Gap of an XYZ ferromagnet at its factorizing field on the square lattice

Spins ½ sit on the square lattice (each site has 4 neighbours). H sums a term h over the bonds: P + (2/3)Q, where P projects on |↑↑⟩ − 2|↓↓⟩ and Q on the singlet. Bound the least nonzero level Δ in the limit of large tori.

All bounds are rounded outwards (lower ones down, upper ones up). The percentage width comes from the printed bounds.

In Pauli matrices, h = 5/12 − (11/30)XX′ + (1/30)YY′ + (1/12)ZZ′ − (3/20)(Z + Z′). The two uniform products of |↑⟩ ± (√2/2)|↓⟩ have zero energy, and overlap by 1/3 per site.

Upper bounds. Call one ground state's spin 0 and the orthogonal spin 1. Then h gives 01 the energy 11/15 and 11 the energy 1/5, with amplitude 1/15 for 01 ↔ 10 and −√2/5 for 01 ↔ 11. Waves of a few flips become orthogonal to both ground states on large tori. One flip spread evenly over all sites costs 4 × 4/5 = 16/5. The normalized uniform waves of one flip and two on bonds have the matrix [[16/5,−4/5], [−4/5,23/5]], whose lowest level gives Δ ≤ 2.84. The best one-flip Bloch wave found gives Δ ≤ 2.67. Allowing up to 5 moves away from one flip gains nothing in the first 3 digits.

Lower bounds come from H² ≥ γH. In H², products of disjoint bonds are ≥ 0, and adjacent ones obey {h,h′} ≥ −c(h + h′), with c set by the worse parity sector of three spins:
on ↓↑↑, ↑↓↑, ↑↑↓, ↓↓↓: h + h′ = [[8,−5,0,−6], [−5,10,−5,0], [0,−5,8,−6], [−6,0,−6,24]]/15, {h,h′} = [[30,−40,61,−102], [−40,50,−40,60], [61,−40,30,−102], [−102,60,−102,288]]/225, c = 31/120
Also (2/3)h ≤ h² ≤ h. So each bond is left with γ = 2/3 − 6 × 31/120 ≈ −0.88, which proves nothing.

Knabe's argument squares the star of bonds at each site, which counts each adjacent pair once and each h² twice. The star of 4 has gap ≥ 0.64 (a root of 225x⁴ − 1740x³ + 4513x² − 4522x + 1464). Then each bond is left with γ = 0.64 + 0.64 − 1, and Δ ≥ 7/25.
The squares of bonds have gap ≥ 1.038 (a root of 75x³ − 525x² + 1096x − 656). Square each instead, correct the count of h², and pay c for the adjacent pairs left over. Then each bond is left with γ = 2 × 1.038 − 1 − 2 × 31/120, and Δ ≥ 0.559.

A semidefinite program instead splits H² − γH, sharing out its nearby products and each P and Q among clusters so that every cluster's operator is ≥ 0:
clusters added | shapes so far | unknown weights | Δ ≥ | seconds
three connected sites | 2 | 4 | fails (≈ −0.76) | 0.01
a site with its neighbours and all their mutual bonds | 3 | 8 | 0.447 | 0.04
loops of 4 sites | 4 | 12 | 0.976 | 0.05
all connected sets of 4 | 8 | 39 | 0.976 | 0.09
all connected sets of 5 | 19 | 165 | 1.18 | 0.3
two loops with a common bond, up to 7 sites | 20 | 179 | 1.60 | 0.4
Without the products of disjoint bonds, the last row would give 0.447.

So 1.60 ≤ Δ ≤ 2.67, a width of 40% of the upper bound.